⁴⁸V in the d3/2–f7/2 shell model with a surface delta force

⁴⁸V is modelled as seven protons and nine neutrons outside an inert ³²S core, in the finite basis of the orbits 0d3/2 and 0f7/2 at ε = 0 and 2.9 MeV. They interact only through the surface delta force −4πA δ(Ω₁₂), with all radial integrals set to 1 and A = 0.4 MeV. Bound the ground-state energy E, the lowest of 14,398 levels.

Bounds are rounded outwards (lower ones down, upper ones up). Gaps come from the printed numbers.

Diagonal elements of the interaction V, in MeV:
d3/2–d3/2, J = 0…3: −0.80, −0.48, −0.16, −0.48
d3/2–f7/2, J = 2…5: −1.37, −0.46, −0.30, −0.58 (T = 0) and 0, −0.15, 0, −0.48 (T = 1)
f7/2–f7/2, J = 0…7: −1.60, −0.84, −0.38, −0.39, −0.19, −0.38, −0.09, −0.65
Between J = 0 pairs in d3/2, f7/2, V ≈ [−0.80, −1.13; −1.13, −1.60].

Average over all determinants of protons (d3/2)⁴ (f7/2)³, neutrons (d3/2)⁴ (f7/2)⁵. Pair counts times means of the unrounded V, isospin 0 then 1, are 10·(−0.4800) + 18·(−0.2667) for d3/2–d3/2, 16·(−0.6000) + 48·(−0.2000) for d3/2–f7/2 and 8.4375·(−0.5333) + 19.5625·(−0.2286) for f7/2–f7/2. With Σε = 23.2, this centroid gives E ≤ −14.57.

H is the sum over 120 pairs of V + (ε₁ + ε₂)/15, whose lowest eigenvalues, with their (J, T), are at least −2.157 (0⁺, 1), −1.179 (2⁻, 0), −1.018 (1⁺, 0), −0.547 (3⁺, 0), −0.389 (5⁻, 0) and −0.338 (2⁺, 1). So E ≥ 120·(−2.157) ≥ −258.84. By Yang's bound one pair state holds at most 16·10/(2·24) = 10/3 pairs, so filling the multiplets gives E ≥ 10·(−2.157) + (50/3)·(−1.179) + 10·(−1.018) + (70/3)·(−0.547) + (110/3)·(−0.389) + (70/3)·(−0.338) ≥ −86.32.

Minimizing ⟨H⟩ over two-body density matrices that obey necessary conditions gives a lower bound. Coupled to good angular momentum, the matrix has 24 entries, with ⟨T²⟩ ≥ 2. D, Q and G require ⟨O†O⟩ ≥ 0 for O = aa, a†a† and a†a, and T1 and T2 require ⟨O†O + OO†⟩ ≥ 0 for a†a†a† and a†a†a, in blocks labelled by the rank, parity and isospin of O. Where a row's optimum clearly violates a block not yet imposed, one is named. The last row gives up isospin averaging, to fix exactly Z = 7 valence protons.
conditions | blocks, largest size | E ≥ | gap | violated eigenvalue | time
D | 16, 2 | −258.82 | 7533% | G(1⁺, 0): −11 | 9 ms
DQ | 32, 2 | −66.64 | 1527% | G(1⁺, 0): −2.4 | 20 ms
DG | 40, 2 | −21.45 | 115% | Q(0⁺, 1): −0.11 | 20 ms
DQG | 56, 2 | −20.97 | 100% | T2(3/2⁻, 1/2): −0.21 | 30 ms
+T1 | 89, 7 | −20.78 | 94% | T2(3/2⁻, 1/2): −0.11 | 70 ms
+T2 | 128, 20 | −19.66 | 59% | – | 0.2 s
+sharp Z | 142, 40 | −19.48 | 53% | – | 0.9 s
From above, Hartree–Fock (0.2 s) gives −16.10 and diagonalization in the better parity sector (7,198 states, 1 s) gives −17.77. So −19.48 ≤ E ≤ −17.77 MeV, with the lower bound from the +sharp Z row, whose own certificate isn't printed. Gaps to that upper bound are shares of 3.20 MeV, the trial state's gain below the centroid.

In the trial state, the DQG certificate's squares make up its gap of 3.20 MeV (T² 44%, G 43%, Q 13%). Of its 24 G blocks, these matter most. Listed, from unrounded values, are the lowest eigenvalue at the DQ optimum, the MeV lost if the block is dropped, its squares' value in the trial state, and the main transitions in its leading square.
block | eigenvalue | loss | value | transitions
(3⁺, 0) | −2.38 | 2.2 | 0.02 | 84% f7/2→f7/2, 16% d3/2→d3/2
(5⁺, 0) | −2.38 | 1.9 | 0.04 | 100% f7/2→f7/2
(1⁺, 0) | −2.38 | 1.5 | 0.01 | 58% d3/2→d3/2, 42% f7/2→f7/2
(1⁺, 1) | −0.53 | 0.78 | 0.82 | 54% f7/2→f7/2, 46% d3/2→d3/2
(2⁻, 1) | −0.37 | 0.39 | 0.33 | 94% f7/2→d3/2, 6% d3/2→f7/2
(5⁻, 0) | −1.71 | 0.21 | 0.08 | 86% f7/2→d3/2, 14% d3/2→f7/2
(2⁻, 0) | −1.71 | 0.14 | 0.02 | 92% f7/2→d3/2, 8% d3/2→f7/2
(7⁺, 0) | −2.38 | 0.097 | 0.01 | 100% f7/2→f7/2

The orbits' occupations (uncertified), and the number of pairs in the fullest J = 0 isotriplet, with I the total spin:
optimum | d3/2 | f7/2 | pairs | ⟨I²⟩
DQ | 6.34 | 9.66 | 28.87 | −636.2
DQG | 7.54 | 8.46 | 3.97 | 0.0
+T1 | 7.46 | 8.54 | 3.99 | 0.0
+T2 | 7.65 | 8.35 | 3.65 | 0.5
Hartree–Fock | 8.00 | 8.00 | 3.00 | 30.0
diagonalization | 7.75 | 8.25 | 3.36 | 0.0

The lowest level of each of these spins, with the same H, has these two lower bounds and upper bound:
I | DQG | +T2, proton number fixed exactly | E ≤
0 | −20.97 | −19.48 | −17.77
1 | −20.94 | −19.44 | −17.37
2 | −20.89 | −19.37 | −17.66
3 | −20.80 | −19.26 | −17.28
4 | −20.69 | −19.11 | −17.68
5 | −20.54 | −18.91 | −17.28
6 | −20.37 | −18.65 | −17.71
These figures can't order I = 1, 2, 3, 4, 5 or 6 against I = 0.